An interlayer exciton in a magnetic field

The carriers' planes are d = 0.2 apart, so v = 1/√(r² + 0.04). In excitonic units the relative motion in the continuum plane has H = −½∇² + V, with V = −v + 0.0078125r² for equal masses and zero pseudomomentum in a field B = 0.25. Enclose E, the third level with angular momentum m = 1.

Bounds are rounded outwards (lower ones down, upper ones up), and coefficients so as to lower each tangent and raise the parabola. Gaps and percentages come from the printed numbers.

On radial functions, with measure r dr, H = −½(d²/dr² + (1/r)d/dr) + 0.5/r² + V. Near 0, v ≈ 5 − 62.5r², and far out v ≈ 1/r − 0.02/r³. Since V ≥ −1/r, the Coulomb level with two nodes, n = 7/2, gives E ≥ −1²/(2·3.5²) = −2/49. V is convex in 1/r, so it lies above its tangent at r = 4.7, 0.5173 − 2.62/r. Hence E ≥ 0.5173 − 2.62²/(2·3.5²) ≥ 0.2371. V is concave in r², so it lies below the parabola −0.2237 + 0.009473r² that touches at r = 6.7. Its frequency is ω = √0.018946, so E ≤ −0.2237 + 6ω ≤ 0.6022.

Some values, each from the unrounded v:
r | r·v | V | tangent | parabola
0.2 | 0.707 | −3.54 | −12.6 | −0.223
0.6 | 0.949 | −1.58 | −3.85 | −0.220
1 | 0.981 | −0.973 | −2.10 | −0.214
3 | 0.998 | −0.262 | −0.356 | −0.138
4 | 0.999 | −0.125 | −0.138 | −0.0721
6 | 0.999 | 0.115 | 0.0806 | 0.117
9 | 1.00 | 0.522 | 0.226 | 0.544
10 | 1.00 | 0.681 | 0.255 | 0.724
30 | 1.00 | 7.00 | 0.430 | 8.30

Temple's E ≥ ⟨H⟩ − variance/(ρ − ⟨H⟩) needs a floor ρ under all but three levels of m = 1. The tangent at r = 5.5, with n = 9/2, gives 0.7087 − 3.598²/(2·4.5²) ≥ 0.389, which is below E. Counting nodes in a staircase below V gives ρ = 0.746.

Lehmann's and Ritz's bounds from r (1 + αr)exp(−αr), with a geometric sequence of α chosen afresh in each row. The moments (uncertified) are Ritz's, and the variance is that of the mixture with the highest Temple bound. Gaps are relative to the last ⟨v⟩.
functions | first α | ratio | ⟨r⟩ | ⟨v⟩ | variance | lower | upper | gap/⟨v⟩ | seconds, given the α
3 | 0.75 | 1.2 | 5.85 | 0.351 | 0.046 | 0.31 | 0.55 | 0.87 | 0.02
4 | 0.7 | 1.3 | 6.66 | 0.263 | 0.032 | 0.38 | 0.54 | 0.58 | 0.02
5 | 0.9 | 1.2 | 6.08 | 0.273 | 0.0088 | 0.465 | 0.501 | 0.13 | 0.02
7 | 0.7 | 1.2 | 5.89 | 0.276 | 0.0039 | 0.479 | 0.492 | 0.047 | 0.03
10 | 0.5 | 1.2 | 5.81 | 0.276 | 4.1e-4 | 0.4857 | 0.4871 | 0.0051 | 0.04
14 | 0.7 | 1.2 | 5.81 | 0.276 | 7.8e-5 | 0.48658 | 0.48687 | 0.0011 | 0.05
19 | 0.4 | 1.2 | 5.81 | 0.276 | 2.4e-5 | 0.486764 | 0.486825 | 2.2e-4 | 0.07

So 0.486764 ≤ E ≤ 0.486825. Half of the variance comes from r < 2.7 with three functions, and from r < 7.4 with 19. Relative to ⟨v⟩, the earlier lower bounds fall short of the best upper one by 191% (Coulomb) and 90% (tangent).

Varying d:
d | tangent | parabola | lower | upper
0.07 | 0.2369 | 0.6022 | 0.48227 | 0.48255
0.14 | 0.2371 | 0.6023 | 0.48429 | 0.48457
0.2 | 0.2371 | 0.6022 | 0.48676 | 0.48683
0.28 | 0.2373 | 0.6023 | 0.49011 | 0.49041
0.56 | 0.2383 | 0.6028 | 0.50387 | 0.50421